Temple and Lehmann bounds for a Coulomb potential with an exponential core in two dimensions, |m| = 1

In the continuum in two dimensions, H = −½∇² + V(r) in atomic units, with V(r) = −1/r + 2e^(−0.5r). Bound the lowest level E with |m| = 1, using N-term polynomials in r times r^(3/2) e^(−0.125r) or in r² times r^(3/2) e^(−0.005r²) as reduced radial functions. Errors are relative to the binding energy.

Bounds are rounded outwards (lower ones down, upper ones up), and Temple's parameter ρ is rounded down. Errors and the gap come from the printed numbers.

Temple's bound, E ≥ ⟨H⟩ − σ²/(ρ − ⟨H⟩) with σ² = ⟨H²⟩ − ⟨H⟩², follows from (H − E)(H − ρ) ≥ 0. It needs a ρ above ⟨H⟩ and no higher than the rest of this sector's spectrum. Interval arithmetic shows V + 0.375/r² ≥ −0.02536 + 0.000908145/sinh²(0.062r) − 0.0863139448 sech²(0.062r). That Pöschl–Teller potential, a constant plus ½[α²s(s − 1)/sinh²(αr) − α²b(b + 1) sech²(αr)] with α = 0.062, s = 1.35 and b = 6.22, adds ½[−α²(b − s − 2n)²] to that constant for n nodes. It therefore has its second level at −0.02536 + ½[−(0.062·2.87)²] ≈ −0.04119, so take ρ = −0.042. For reference, node counting gives −0.0600648 < E < −0.0600647. The tables give the N-term Ritz upper bound, that state's variance and Temple bound, and Lehmann's lower bound. Brackets give errors from the middle of the node count's interval.

For u = r^(3/2) e^(−0.125r), Hu/u = −0.8125/r − 0.0078125 + 2e^(−0.5r). ⟨1/r⟩ = 1/12 ≈ 0.08333333 and ⟨e^(−0.5r)⟩ = 1/81 ≈ 0.01234568, so ⟨H⟩ ≈ −0.0508295. The square is 0.66015625/r² + 0.0126953125/r + 0.00006103515625 − 3.25e^(−0.5r)/r − 0.03125e^(−0.5r) + 4e^(−r), so ⟨H²⟩ ≈ 0.006877 + 0.001058 + 0.000061 − 0.010031 − 0.000386 + 0.006400 ≈ 0.003979 and σ² ≈ 0.001395. Temple subtracts 0.001395/0.008829 ≈ 0.1580.
With u normalized and ru added, the matrices of 1, H and H² are S ≈ [[1, 16], [16, 320]], H ≈ [[−0.0508295, −0.805813], [−0.805813, −14.1221]] and G ≈ [[0.00397894, 0.0450428], [0.0450428, 0.695871]]. From the unrounded entries, Ritz's equation is λ² + 0.0718986λ + 0.00107006 ≈ 0. Lehmann's bound, the best Temple bound in the span, is the root below ρ of det(G − ρH − λ(H − ρS)), here λ² + 0.0700163λ − 0.00539073 ≈ 0.
N | Ritz | its σ² | its Temple bound | Lehmann
1 | −0.05082 (15%) | 0.001395 | −0.209 (248%) | −0.209 (248%)
2 | −0.05085 (15%) | 0.00154 | −0.225 (275%) | −0.1164 (94%)
3 | −0.0546 (9.1%) | 0.000468 | −0.0918 (53%) | −0.0697 (16%)
4 | −0.0578 (3.8%) | 0.000192 | −0.0700 (17%) | −0.0672 (12%)
6 | −0.05930 (1.3%) | 0.000383 | −0.0815 (36%) | −0.0653 (8.7%)
8 | −0.05952 (0.91%) | 0.000186 | −0.0702 (17%) | −0.0621 (3.4%)
At N = 8 (40 ms), the Ritz state's innermost 1% of probability carries 79% of σ², and its outermost 1% carries 4%. The node count's ρ = −0.0337 would take Lehmann's bound to −0.060105 (0.067%).

For u = r^(3/2) e^(−0.005r²), Hu/u = −1/r + 0.02 − 0.00005r² + 2e^(−0.5r). ⟨1/r⟩ = √π/20 ≈ 0.0886227, ⟨r²⟩ = 200 and ⟨e^(−0.5r)⟩ ≈ 0.0106368, so ⟨H⟩ ≈ −0.0573491. The square is 1/r² − 0.04/r + 0.0004 + 0.0001r − 0.000002r² + 0.0000000025r⁴ − 4e^(−0.5r)/r + 0.08e^(−0.5r) − 0.0002r²e^(−0.5r) + 4e^(−r), so ⟨H²⟩ ≈ 0.01000000 − 0.00354491 + 0.00040000 + 0.00132934 − 0.00040000 + 0.00015000 − 0.00884029 + 0.00085094 − 0.00009752 + 0.00400342 ≈ 0.0038510 and σ² ≈ 0.0005621. Temple subtracts 0.0005621/0.01535 ≈ 0.03662.
Adding r²u gives S ≈ [[1, 200], [200, 60000]], H ≈ [[−0.0573491, −11.3182], [−11.3182, −2841.18]] and G ≈ [[0.00385099, 0.658404], [0.658404, 145.858]]. From the unrounded entries, Ritz's equation is λ² + 0.0877420λ + 0.00174186 ≈ 0. Lehmann's is λ² + 0.0551730λ − 0.00132716 ≈ 0.
N | Ritz | its σ² | its Temple bound | Lehmann
1 | −0.05734 (4.5%) | 0.000562 | −0.0940 (56%) | −0.0940 (56%)
2 | −0.05739 (4.5%) | 0.000617 | −0.0975 (62%) | −0.0733 (22%)
3 | −0.0576 (4.1%) | 0.000507 | −0.0901 (50%) | −0.0706 (18%)
4 | −0.0582 (3.1%) | 0.000361 | −0.0805 (34%) | −0.0669 (11%)
6 | −0.05926 (1.3%) | 0.000170 | −0.0692 (15%) | −0.0640 (6.6%)
8 | −0.059757 (0.51%) | 0.0000736 | −0.0640 (6.6%) | −0.0622 (3.6%)
At N = 8 (1.4 s), the Ritz state's innermost 1% of probability carries 51% of σ², and its outermost 1% carries 9%.

With ρ = −0.042, the tables give at best −0.0621 ≤ E ≤ −0.059757, a gap of 3.9%.